Intermediate Hamiltonians for a sum of two powers in two dimensions

In the continuum in two dimensions, H = −∇² + V(r) (ħ = 1, mass ½), with V(r) = r² + √r. Bound the lowest level E with m = 0 and with |m| = 1, by splitting off a solvable harmonic Hamiltonian H₀ and projecting the rest on N functions. Errors, in brackets, are relative to the kinetic energy.

Bounds are rounded outwards (lower ones down, upper ones up). Errors come from the printed numbers.

Write H = H₀ + W with W > 0. By Cauchy–Schwarz, W ≥ Σ|i⟩(B⁻¹)ᵢⱼ⟨j| for any N functions, where Bᵢⱼ = ⟨i|1/W|j⟩. Bazley takes H₀'s lowest eigenstates, so the levels are bounded below by those of an N×N matrix, but capped at the first level of H₀ that is left out. Ritz's upper bound uses ⟨i|W|j⟩ in place of B⁻¹. Integrals and eigenvalues are enclosed in interval arithmetic, and errors are measured from the middle of a validated node count's interval. The tables give that matrix's lowest eigenvalue, the cap, and the resulting bounds.

For m = 0, 2.8928317 < E < 2.8928318, with a kinetic energy near 1.12, and the next level is between 7.183804 and 7.183805, with a kinetic energy near 3.15. The base potential r² leaves W = √r. H₀'s levels begin 2, 6 and 10, and its first two reduced radial functions are √r e^(−r²/2) and (1 − r²)√r e^(−r²/2). In the first, ⟨1/W⟩ ≈ 1.225417, whose inverse 0.816049 replaces ⟨W⟩ ≈ 0.906402. For N = 2, with normalized functions, B ≈ [[1.225417, 0.3063542], [0.3063542, 0.9956511]] and B⁻¹ ≈ [[0.884053, −0.272016], [−0.272016, 1.08807]].
N | matrix's lowest | cap | lower | Ritz | lower, next level
1 | 2.8160 | 6 | 2.816 (6.9%) | 2.907 (1.3%) | 6.00 (38%)
2 | 2.8665 | 10 | 2.866 (2.4%) | 2.8945 (0.15%) | 7.105 (2.5%)
3 | 2.8791 | 14 | 2.879 (1.2%) | 2.89330 (0.042%) | 7.156 (0.88%)
4 | 2.88396 | 18 | 2.8839 (0.80%) | 2.89303 (0.018%) | 7.170 (0.44%)
6 | 2.88792 | 26 | 2.8879 (0.44%) | 2.892894 (0.0056%) | 7.1776 (0.20%)

Lowering the base to r² − 6 makes W more nearly constant, but lowers the caps. In its lowest state, ⟨1/W⟩ ≈ 0.1449908, whose inverse 6.89699 replaces ⟨W⟩ ≈ 6.90640. For N = 2, with normalized functions, B ≈ [[0.14499084, 0.0046708619], [0.0046708619, 0.13947222]] and B⁻¹ ≈ [[6.904436, −0.2312265], [−0.2312265, 7.177630]].
N | matrix's lowest | cap | lower | Ritz | lower, next level
1 | 2.89699 | 0 | 0.00 (258%) | 2.907 (1.3%) | 0.00 (228%)
2 | 2.891961 | 4 | 2.89196 (0.078%) | 2.8945 (0.15%) | 4.00 (101%)
3 | 2.892148 | 8 | 2.89214 (0.062%) | 2.89330 (0.042%) | 7.18292 (0.028%)
4 | 2.892349 | 12 | 2.89234 (0.044%) | 2.89303 (0.018%) | 7.18309 (0.023%)
6 | 2.892557 | 20 | 2.89255 (0.025%) | 2.892894 (0.0056%) | 7.18344 (0.012%)
The cap sets the lower bound on E at N = 1.
The lowered base gives the better lower bound on E at N = 2, 3, 4 and 6.

For |m| = 1, 5.1226099 < E < 5.1226100, with a kinetic energy near 2.14, and the next level is between 9.303600 and 9.303601, with a kinetic energy near 4.17. With the base r², H₀'s levels begin 4, 8 and 12, and its first two reduced radial functions are r^(3/2) e^(−r²/2) and (1 − r²/2)r^(3/2) e^(−r²/2). In the first, ⟨1/W⟩ ≈ 0.9190625, whose inverse 1.08807 replaces ⟨W⟩ ≈ 1.133003. For N = 2, with normalized functions, B ≈ [[0.9190625, 0.1624688], [0.1624688, 0.8329004]] and B⁻¹ ≈ [[1.126925, −0.2198223], [−0.2198223, 1.243503]].
N | matrix's lowest | cap | lower | Ritz | lower, next level
1 | 5.0881 | 8 | 5.088 (1.6%) | 5.134 (0.53%) | 8.00 (31%)
2 | 5.11522 | 12 | 5.1152 (0.35%) | 5.12343 (0.038%) | 9.255 (1.2%)
3 | 5.11994 | 16 | 5.1199 (0.13%) | 5.12278 (0.0079%) | 9.291 (0.30%)
4 | 5.12131 | 20 | 5.1213 (0.061%) | 5.122665 (0.0026%) | 9.2991 (0.11%)
6 | 5.122129 | 28 | 5.12212 (0.023%) | 5.122622 (0.00056%) | 9.3022 (0.034%)

Lowering the base to r² − 6 makes W more nearly constant, but lowers the caps. In its lowest state, ⟨1/W⟩ ≈ 0.140320, whose inverse 7.12657 replaces ⟨W⟩ ≈ 7.133003. For N = 2, with normalized functions, B ≈ [[0.14031998, 0.0039022508], [0.0039022508, 0.13709358]] and B⁻¹ ≈ [[7.1322146, −0.20301235], [−0.20301235, 7.3000662]].
N | matrix's lowest | cap | lower | Ritz | lower, next level
1 | 5.12657 | 2 | 2.00 (146%) | 5.134 (0.53%) | 2.00 (175%)
2 | 5.122349 | 6 | 5.12234 (0.013%) | 5.12343 (0.038%) | 6.00 (79%)
3 | 5.1224299 | 10 | 5.12242 (0.0089%) | 5.12278 (0.0079%) | 9.30318 (0.010%)
4 | 5.122508 | 14 | 5.12250 (0.0051%) | 5.122665 (0.0026%) | 9.30329 (0.0074%)
6 | 5.1225692 | 22 | 5.122569 (0.0019%) | 5.122622 (0.00056%) | 9.30349 (0.0026%)
The cap sets the lower bound on E at N = 1.
The lowered base gives the better lower bound on E at N = 2, 3, 4 and 6.